A two-dimensional exciton on an ionized donor: bounding the mean inverse distance of particle 1 from particle 3 from both sides by a moment bootstrap

Particles 1 and 2 move in the xy plane with masses 1 and 3 and charges −1 and 1, around a fixed particle 3 of charge 1. The distances of 1 and 2 from 3 are a and b, and from each other u. Throughout, ∇² stands for Σ∇ᵢ²/mᵢ and ∇f·∇g for Σ∇ᵢf·∇ᵢg/mᵢ, summed over the moving particles. E is the ground-state energy. In units with ħ = 1, in which the Coulomb energy of unit charges at unit distance is 1,
  H = −∇²/2 + V, with V = −1/a + 1/b − 1/u.
Take it as known from a trial state that E ≤ −2.1409. The trial state's other means are not bounds, however. The task is to bound the mean inverse distance of particle 1 from particle 3 in the exact state, without a basis set.

The configurations are |a − b| ≤ u ≤ a + b. The cosines of the triangle's angles at 1, 2 and 3 are c₁ = (a² + u² − b²)/(2au), c₂ = (b² + u² − a²)/(2bu) and c = (a² + b² − u²)/(2ab). The lowest state is unique and has no nodes, so it is a function of a, b and u. With Δ = ∇²,
  |∇a|² = 1, |∇b|² = 1/3, |∇u|² = 4/3, ∇a·∇b = 0, ∇a·∇u = c₁, ∇b·∇u = c₂/3, Δa = 1/a, Δb = 1/(3b), Δu = 4/(3u).
The quantity to bound is the mean of O = 1/a. In the trial state, which comes from a large variational calculation, this mean is about 3.6 (computed).

Let ψ be the lowest state, ⟨X⟩ the mean of X with weight |ψ|², and g = ∇ ln ψ. For any function f, ⟨f(H − E)⟩ = 0, which after integrating by parts reads
  ⟨f|g|²/2 + f(V − E) − Δf/4⟩ = 0.
For any vector field Y, integrating by parts gives
  ⟨Y·g + div Y/2⟩ = 0,
where div(h∇v) = ∇h·∇v + hΔv. Here Y and ∇f must stay bounded near the charges, have no jumps, and grow at most like a power, so that no boundary term is left. The bootstrap keeps a few of these identities, forgets that they come from a wave function, and allows any probability distribution of the configuration and of g that satisfies them. The bound is the most extreme mean of any allowed distribution. An identity that this distribution already satisfies can't improve it alone. One that it violates may not either, if other distributions tie with it. To prove a bound, add the identities with multipliers, so that f and Y become sums, and κ multiplies the virial theorem, ⟨|g|²/2 − V′/2⟩ = 0, where V′ is the derivative of V with respect to a dilation, which multiplies each term by its degree in length. Completing the square in g gives
  ⟨f(V − E) − κV′/2 − Δf/4 + div Y/2 − |Y|²/(2(f + κ))⟩ ≤ 0, provided that f ≥ 0 and f + κ ≥ 0.
As f ≥ 0, this stays true with E raised to −2.1409. Call the function in these brackets U. Then if O + U ≥ C everywhere, ⟨O⟩ ≥ C, and if O − U ≤ C everywhere, ⟨O⟩ ≤ C. “Proved” means that this was verified rigorously for all configurations by Bernstein subdivision. Proved bounds are rounded outwards. Limits are for ε → 0⁺, and a vanishing probability can still add to a mean that is large there. The distributions are rounded, so they meet even the kept identities only to within about 3% of their terms.

Each round scans a list of 27 simple identities (26 for the upper bound) for single additions, taking each f with its matching Y. It also looks for groups, by adding all the identities up to some degree and, if they gain, dropping the least useful in turn. It sets aside additions that gain too little, are numerically doubtful, or would bring more than 8 new identities or 18 in all. Of the rest it keeps the one with the largest estimate of ln(old gap/new gap)/(n + 1), even if another has a better bound. Here n is the number of identities added, and the gap is to the trial state's mean of O. Any other additions shown are picked afterwards, and only if their bounds are worse and don't nearly tie.

First the lower bound. Start with (1), (2), (3) and (4):
  (1) f = 1: ⟨|g|²⟩/2 − ⟨1/a⟩ + ⟨1/b⟩ − ⟨1/u⟩ − E = 0.
  (2) Y = ∇a: ⟨∇a·g⟩ + ⟨1/a⟩/2 = 0.
  (3) Y = ∇b: ⟨∇b·g⟩ + ⟨1/b⟩/6 = 0.
  (4) Y = ∇u: ⟨∇u·g⟩ + 2⟨1/u⟩/3 = 0.
With f = 1 and Y = 1.5∇u, ⟨O⟩ ≥ 0.6 is proved.

Round 1. Some of the candidate identities:
  (5) The virial theorem, from ⟨[H, G]⟩ = 0 for the generator G of dilations: ⟨|g|²⟩/2 − ⟨1/a⟩/2 + ⟨1/b⟩/2 − ⟨1/u⟩/2 = 0.
  (6) f = a²: ⟨a²|g|²⟩/2 − 1 + ⟨a²/b⟩ − ⟨a²/u⟩ − ⟨a⟩ − E⟨a²⟩ = 0.
  (7) Y = a²∇a: ⟨a²∇a·g⟩ + 3⟨a⟩/2 = 0.
  (8) Y = a²∇b: ⟨a²∇b·g⟩ + ⟨a²/b⟩/6 = 0.
  (9) Y = a²∇u: ⟨a²∇u·g⟩ + 2⟨a²/u⟩/3 + ⟨ac₁⟩ = 0.
  (10) f = b: ⟨b|g|²⟩/2 − ⟨1/b⟩/12 + 1 − ⟨b/a⟩ − ⟨b/u⟩ − E⟨b⟩ = 0.
  (11) Y = b∇a: ⟨b∇a·g⟩ + ⟨b/a⟩/2 = 0.
  (12) Y = b∇b: ⟨b∇b·g⟩ + 1/3 = 0.
  (13) f = u²: ⟨u²|g|²⟩/2 − 4/3 − ⟨u²/a⟩ + ⟨u²/b⟩ − ⟨u⟩ − E⟨u²⟩ = 0.
  (14) Y = u²∇a: ⟨u²∇a·g⟩ + ⟨u²/a⟩/2 + ⟨uc₁⟩ = 0.
  (15) Y = a∇u: ⟨a∇u·g⟩ + 2⟨a/u⟩/3 + ⟨c₁⟩/2 = 0.
  (16) f = u: ⟨u|g|²⟩/2 − ⟨1/u⟩/3 − 1 − ⟨u/a⟩ + ⟨u/b⟩ − E⟨u⟩ = 0.
  (17) Y = u∇a: ⟨u∇a·g⟩ + ⟨u/a⟩/2 + ⟨c₁⟩/2 = 0.
  (18) Y = u∇b: ⟨u∇b·g⟩ + ⟨u/b⟩/6 + ⟨c₂⟩/6 = 0.
  (19) Y = u∇u: ⟨u∇u·g⟩ + 4/3 = 0.
Adding identities to those kept so far would give (computed):
  (5): ⟨O⟩ ≥ 0.70
  (6), (7), (8) and (9): ⟨O⟩ ≥ 0.90
  (6), (9), (10), (11), (12), (13), (14) and (15): ⟨O⟩ ≥ 2.28
  (16), (17), (18) and (19): no gain (meaning under about 1% of what is left to gain)
Keep (6), (9), (10), (11), (12), (13), (14) and (15). Leaving one of them out would give, for example (computed):
  (6), (9), (10), (11), (12), (13) and (14) alone: ⟨O⟩ ≥ 1.69
  (6), (9), (10), (11), (13), (14) and (15) alone: ⟨O⟩ ≥ 1.80
With f = 0.78 + 1.65b + 1.12a² + 0.3u² and Y = (−0.42 + 3.3b + 0.6u²)∇a + (3.5b − 3.2)∇b + (1.65 + 1.7a + 2a²)∇u, ⟨O⟩ ≥ 2.22 is proved.

Round 2. Some of the candidate identities:
  (20) Y = b∇u: ⟨b∇u·g⟩ + 2⟨b/u⟩/3 + ⟨c₂⟩/6 = 0.
  (21) Y = a∇a: ⟨a∇a·g⟩ + 1 = 0.
Adding identities to those kept so far would give (computed):
  (7), (16), (18) and (20): ⟨O⟩ ≥ 2.60
  (18): ⟨O⟩ ≥ 2.39
  (21): no gain
Keep (7), (16), (18) and (20). Leaving one of them out would give, for example (computed):
  (7), (16) and (18) alone: ⟨O⟩ ≥ 2.55
  (16), (18) and (20) alone: ⟨O⟩ ≥ 2.42
With f = 1.16 + 1.47b − 0.1u + 1.331a² + 0.44u² and Y = (0.36 + 2.7b + 0.5a² + 0.9u²)∇a + (−3.8 + 6.1b − 2.7u)∇b + (1.7 + 2.1a + 0.1b + 2a²)∇u, ⟨O⟩ ≥ 2.54 is proved.
One more round was tried, but did not end in a better proved bound.

Now the upper bound. Start with (1), (2), (3) and (4).
With f = 0.65 and Y = 3.3∇a + ∇u, ⟨O⟩ ≤ 13.1 is proved.

Round 1. Adding identities to those kept so far would give (computed):
  (6), (7), (8) and (9): ⟨O⟩ ≤ 12.7
  (10), (11), (12) and (20): no gain
  (5): ⟨O⟩ ≤ 7.1
  (16), (17), (18) and (19): ⟨O⟩ ≤ 12.7
Keep (5). With f = 0, Y = 3∇a + 0.75∇u and κ = 1, ⟨O⟩ ≤ 7.2 is proved.

Round 2. Some of the candidate identities:
  (22) f = a: ⟨a|g|²⟩/2 − ⟨1/a⟩/4 − 1 + ⟨a/b⟩ − ⟨a/u⟩ − E⟨a⟩ = 0.
  (23) Y = a∇b: ⟨a∇b·g⟩ + ⟨a/b⟩/6 = 0.
Adding identities to those kept so far would give (computed):
  (6), (7), (8) and (9): ⟨O⟩ ≤ 7.0
  (10), (11), (15), (16), (17), (19), (20) and (21): ⟨O⟩ ≤ 5.1
  (15), (21), (22) and (23): ⟨O⟩ ≤ 7.0
  (10), (11), (12) and (20): no gain
  (16), (17), (18) and (19): ⟨O⟩ ≤ 7.0
Keep (10), (11), (15), (16), (17), (19), (20) and (21). Leaving one of them out would give, for example (computed):
  (10), (11), (16), (17), (19), (20) and (21) alone: ⟨O⟩ ≤ 5.4
  (10), (11), (15), (16), (17), (19) and (20) alone: ⟨O⟩ ≤ 6.2
With f = 1.133b + 0.767u, Y = (3.28 − 1.1a + 0.8b + 3u)∇a + 1.4∇b + (1.3 + 0.8a + b − 1.13u)∇u and κ = 1.2, ⟨O⟩ ≤ 5.18 is proved.

Round 3. Adding identities to those kept so far would give (computed):
  (23): no gain
  (18): no gain
  (12): ⟨O⟩ ≤ 5.03
  (22): ⟨O⟩ ≤ 4.75
Keep (22). With f = −0.8a + 1.64b + 0.8u, Y = (2.64 − 2.6a + 2.34b + 2.6u)∇a + ∇b + (1.16 + 0.7a + 0.6b − 0.7u)∇u and κ = 1, ⟨O⟩ ≤ 4.78 is proved.

Round 4. Adding identities to those kept so far would give (computed):
  (23): no gain
  (18): no gain
  (12): ⟨O⟩ ≤ 4.61
  (6), (9) and (12): ⟨O⟩ ≤ 4.36
  (6), (7), (8) and (9): ⟨O⟩ ≤ 4.53
Keep (6), (9) and (12). Leaving one of them out would give, for example (computed):
  (6) and (9) alone: ⟨O⟩ ≤ 4.54
With f = 0.022 − a + 1.73b + 0.87u + 0.2a², Y = (2.69 − 2.5a + 2b + 3.2u)∇a + (2b − 0.33)∇b + (1.323 + 0.5a + 0.8b − 0.86u + 0.3a²)∇u and κ = 1.14, ⟨O⟩ ≤ 4.4 is proved.

Together, 2.54 ≤ ⟨O⟩ ≤ 4.4.